Ground-state bootstrap of a soft mode with three components

On the whole of ℝ³, with ħ = 1, H = ½(p_x² + p_y² + p_z²) + V and
  V = 0.25(x² + y² + z²) + 0.25(x² + y² + z²)² + 0.5(x²y² + x²z² + y²z²) − 0.5xyz.
Bound the ground energy E₀ on both sides.

Bounds, including derived ones, are rounded outwards (lower ones down, upper ones up). Widths and growth factors come from the printed numbers, and keep two significant digits.

Expanded, V = 0.25x⁴ + x²y² + x²z² + 0.25y⁴ + y²z² + 0.25z⁴ − 0.5xyz + 0.25x² + 0.25y² + 0.25z². The ground state is invariant under (y, z) → (−y, −z), (x, z) → (−x, −z), (y, z) → (z, y) and (x, y) → (y, x). The partial derivatives of V are
  V_x = x³ + 2xy² + 2xz² − 0.5yz + 0.5x
  V_y = 2x²y + y³ + 2yz² − 0.5xz + 0.5y
  V_z = 2x²z + 2y²z + z³ − 0.5xy + 0.5z
Stationarity, ⟨[H, O]⟩ = 0, gives
  O = xp_x: ⟨p_x²⟩ = ⟨x⁴⟩ + 2⟨x²y²⟩ + 2⟨x²z²⟩ − 0.5⟨xyz⟩ + 0.5⟨x²⟩
So E₀ = ⟨ε⟩, with ε = 0.75x⁴ + 3x²y² + 3x²z² + 0.75y⁴ + 3y²z² + 0.75z⁴ − 1.25xyz + 0.5x² + 0.5y² + 0.5z².

Every state has ⟨O†O⟩ ≥ 0, and the ground state also has ⟨O†[H, O]⟩ ≥ 0, as O cannot lower its energy. For O = ∂_x + W, with a polynomial W, these are ⟨P⟩ ≥ 0 and ⟨N⟩ ≥ 0, where
  P = xV_x + W² − W_x, N = ½V_xx − 2WV_x + 0.5|∇W|², and likewise in the other variables.

From below:
  O = ∂_x + 1.3x − 0.1yz: P₁ = x⁴ + 2x²y² + 2x²z² + 0.01y²z² − 0.76xyz + 2.19x² − 1.3
  O = ∂_y + 1.3y − 0.1xz: P₂ = 2x²y² + 0.01x²z² + y⁴ + 2y²z² − 0.76xyz + 2.19y² − 1.3
  O = ∂_z + 1.3z − 0.1xy: P₃ = 0.01x²y² + 2x²z² + 2y²z² + z⁴ − 0.76xyz + 2.19z² − 1.3
  ε − 0.5P₁ − 0.5P₂ − 0.5P₃ = 0.25x⁴ + 0.995x²y² + 0.995x²z² + 0.25y⁴ + 0.995y²z² + 0.25z⁴ − 0.11xyz − 0.595x² − 0.595y² − 0.595z² + 1.95
This equals 1.58 + 0.5x²z² + 0.5x²y² + Σ vᵀGv, where the positive pivots of G's Gaussian elimination show that it is a sum of squares:
  v = (z², y², x², 1), G = [0.25, 0.2475, 0.2475, −0.2975; 0.2475, 0.25, 0.2475, −0.2975; 0.2475, 0.2475, 0.25, −0.301; −0.2975, −0.2975, −0.301, 0.37], pivots ≈ 0.25, 0.0050, 0.0037, 0.0075
  v = (yz, x), G = [0.5, −0.055; −0.055, 0.007], pivots ≈ 0.50, 9.5×10⁻⁴
Hence E₀ ≥ 1.58.

From above:
  O = ∂_x + 2x: N₄ = −4x⁴ − 8x²y² − 8x²z² + 2xyz − 0.5x² + y² + z² + 2.25
  O = ∂_y + 2y: N₅ = −8x²y² − 4y⁴ − 8y²z² + 2xyz + x² − 0.5y² + z² + 2.25
  O = ∂_z + 2z: N₆ = −8x²z² − 8y²z² − 4z⁴ + 2xyz + x² + y² − 0.5z² + 2.25
  −ε − 0.3N₄ − 0.3N₅ − 0.3N₆ = 0.45x⁴ + 1.8x²y² + 1.8x²z² + 0.45y⁴ + 1.8y²z² + 0.45z⁴ − 0.55xyz − 0.95x² − 0.95y² − 0.95z² − 2.025
This equals −2.56 + Σ vᵀGv:
  v = (z², y², x², 1), G = [0.45, 0.445, 0.445, −0.481; 0.445, 0.45, 0.445, −0.481; 0.445, 0.445, 0.45, −0.481; −0.481, −0.481, −0.481, 0.535], pivots ≈ 0.45, 0.0099, 0.0075, 0.017
  v = (yz, x), G = [0.91, −0.091; −0.091, 0.012], pivots ≈ 0.91, 0.0029
  v = (xz, y), G = [0.91, −0.092; −0.092, 0.012], pivots ≈ 0.91, 0.0027
  v = (xy, z), G = [0.91, −0.092; −0.092, 0.012], pivots ≈ 0.91, 0.0027
Hence E₀ ≤ 2.56.

Give weight 1 to x, y and z and weight 2 to each momentum. Both conditions, for all O up to a total weight, and stationarity, for products of two such O, form a semidefinite program in the moments. Its least and greatest ⟨H⟩ bound E₀, and its duals are checked exactly. The width between the bounds is relative to the zero-point energy, E₀ − min V ≈ 1.93.

constraints | free moments | lower | upper | width | seconds
⟨V⟩ with position moments only | 4 | −0.0001 | none | — | 0.02
weight 2, without ⟨O†[H, O]⟩ ≥ 0 | 4 | 1.59 | none | — | 0.03
weight 2 (13 operators) | 5 | 1.59 | 2.45 | 0.45 | 0.06
weight 3 (32 operators) | 12 | 1.9259 | 1.957 | 0.016 | 0.1
weight 4 (71 operators) | 21 | 1.928125 | 1.92846 | 1.7×10⁻⁴ | 0.3
weight 5 (140 operators) | 38 | 1.92813650 | 1.92813679 | 1.5×10⁻⁷ | 0.9

Trial states give E₀ ≤ 1.942 (Hartree product) and E₀ ≤ 1.92813654 (24 oscillator states a variable). The bootstrap's upper bound passes the first at weight 4.

With constraints left out at weight 4, each bound's distance from the opposite end of the best interval, [1.92813650, 1.92813654], grows by the factor in brackets:

restriction | lower | upper
momenta appear in no product | 1.9212 (×600) | 2.37 (×1400)
no O above weight 2 mixes three variables | 1.928120 (×1.4) | 1.9293 (×3.6)
⟨O†O⟩ only without momenta | 1.60 (×28000) | 1.983 (×170)
⟨O†[H, O]⟩ ≥ 0 only to weight 3, stationarity kept | 1.9259 (×190) | 1.957 (×89)
⟨O†O⟩ only to weight 3 | 1.9262 (×170) | 1.9349 (×21)

The same constraints bound other means. The further columns are uncertified.

mean of | certified at weight 4 | a loose optimum at weight 2, without ⟨O†[H, O]⟩ ≥ 0 | Hartree product state
x² | [0.31421, 0.31453] | 0.3877 | 0.31
x²y² | [0.09105, 0.09129] | 0 within 10⁻⁴ | 0.096
x⁴ | [0.28493, 0.28563] | 0.4510 | 0.27
p_x² | [0.80477, 0.80497] | 0.64 | 0.81

The loose optimum has ⟨x⁴⟩/⟨x²⟩² = 3.00, while the true ratio is in [2.880, 2.894]. The covariance of x² and y² is in [−0.00788, −0.00743], so they are anticorrelated. The variance of x is at least 0.314, so the dipole sum rule makes its polarizability at least 4 × 0.314² ≥ 0.394.